Effective mass along ∇x from the ground state's density, in a body-centred tetragonal lattice with space group I4₁/amd

In the infinite continuum, H = −∇² + (∇²√ρ)/√ρ has ground state √ρ, where

ρ = 1 + 0.4 C₁
C₁ = cos 2x sin y sin z + cos x cos 2y cos z

The coordinates are the phases of the reciprocal basis vectors, in which ∇² = ∂x² + ∂y² + 1.5∂z². For small k along ∇x the lowest band is φ|k|². Bound φ = m/m*, which is also a mean-field condensate's superfluid fraction at this density.

Bounds are rounded outwards (lower ones down, upper ones up). Percentages come from the printed numbers.

For periodic u, the state √ρ exp(iκ(x + u)) has energy κ²J, where J = ⟨ρ|∇(x + u)|²⟩ is a mean over the cell. The best u is exact to order κ², so φ = min J. Subdividing the cell proves 0.43 ≤ ρ ≤ 1.57, so φ ≥ 0.43. By Cauchy–Schwarz, any conserved current also gives a lower bound. A uniform one gives φ ≥ 1/⟨1/ρ⟩ ≥ 0.95, and straight streamlines (Leggett) the mean of each line's harmonic mean, φ ≥ 0.95. At fixed x, ρ averages to 1, so no u(x) improves on φ ≤ 1.

Any u has a residual r = ∇·ρ∇(x + u), and correcting it would lower J by exactly ⟨r (−∇·ρ∇)⁻¹ r⟩. Replacing ρ there by its extremes puts the minimum between J − R/0.43 and J − R/1.57, where R = ⟨r (−∇²)⁻¹ r⟩. These 14 waves are needed, with −∇²f = tf:

wave | t | mean square
f₁ = sin 2x sin y sin z | 6.5 | 1/8
f₂ = sin x cos 2y cos z | 6.5 | 1/8
f₃ = sin 2x | 4 | 1/2
f₄ = sin x sin y sin 2z | 8 | 1/8
f₅ = sin 2x cos 2z | 10 | 1/4
f₆ = sin 4x | 16 | 1/2
f₇ = sin 3x sin y sin 2z | 16 | 1/8
f₈ = sin x sin 3y sin 2z | 16 | 1/8
f₉ = sin 4x cos 2y | 20 | 1/4
f₁₀ = sin 2x cos 4y | 20 | 1/4
f₁₁ = sin 4x cos 2z | 22 | 1/4
f₁₂ = sin 3x sin 3y sin 2z | 24 | 1/8
f₁₃ = sin 4x cos 2y cos 2z | 26 | 1/8
f₁₄ = sin 2x cos 4y cos 2z | 26 | 1/8

∇x·∇C₁ = −2 f₁ − f₂. So u = 0 has r = −0.8 f₁ − 0.4 f₂ and R = 0.8²×(1/8)/6.5 + 0.4²×(1/8)/6.5 ≈ 0.01538, giving 0.964 ≤ φ ≤ 0.991. Next vary u in f₁ and f₂.

−∇·(C₁∇f₁) = −(1/2) f₄ + f₆ − f₇ + f₈ − (5/4) f₉ − (11/8) f₁₁ + (3/2) f₁₂ + (13/8) f₁₃
−∇·(C₁∇f₂) = (1/4) f₃ + (1/2) f₄ + (5/8) f₅ − f₇ − f₈ + (5/4) f₁₀ + (3/2) f₁₂ + (13/8) f₁₄

With coefficients c₁ and c₂, J = 1 + 0.2 c₁ + 0.1 c₂ + 0.8125 c₁² + 0.8125 c₂². Near its minimum, u = −0.12 f₁ − 0.06 f₂ has J ≈ 0.984625 and
r = −0.02 f₁ − 0.01 f₂ + 0.006 f₃ − 0.012 f₄ + 0.015 f₅ + 0.048 f₆ − 0.072 f₇ + 0.024 f₈ − 0.06 f₉ + 0.03 f₁₀ − 0.066 f₁₁ + 0.108 f₁₂ + 0.078 f₁₃ + 0.039 f₁₄.
Then R ≈ 0.000342 (its largest parts being 21% from f₆, 18% from f₁₂ and 14% from f₁₁), so 0.98382 ≤ φ ≤ 0.98441. The best u has the symmetry of ∇x·∇ρ, and all such waves up to a cutoff give:

symmetrized waves in u | J ≤ | φ ≥ | φ ≤ | width/(1 − φ) | time
4 with t ≤ 6.5 | 0.98462 | 0.98380 | 0.98440 | 3.8% | 1 ms
9 with t ≤ 14 | 0.98461 | 0.98381 | 0.98439 | 3.7% | 1 ms
21 with t ≤ 20 | 0.98442 | 0.98403 | 0.98431 | 1.8% | 2 ms
51 with t ≤ 38.5 | 0.9842454 | 0.9842332 | 0.9842421 | 0.056% | 2 ms
113 with t ≤ 64 | 0.98423985 | 0.98423918 | 0.98423967 | 0.0031% | 3 ms
252 with t ≤ 110.5 | 0.98423953 | 0.98423951 | 0.98423953 | 0.00013% | 7 ms

So 1.01601283 ≤ m*/m ≤ 1.01601287. Second order in ρ − 1 gives 1 − 0.01538, which is provably too high, by about 2.4% of 1 − φ. Along ∇z, φ lies in [0.9905, 0.9906], so that direction is lighter.

Changing the modulation gives:

ρ | second order | certified φ
1 + 0.2 C₁ | 0.9962 | [0.9961, 0.9962]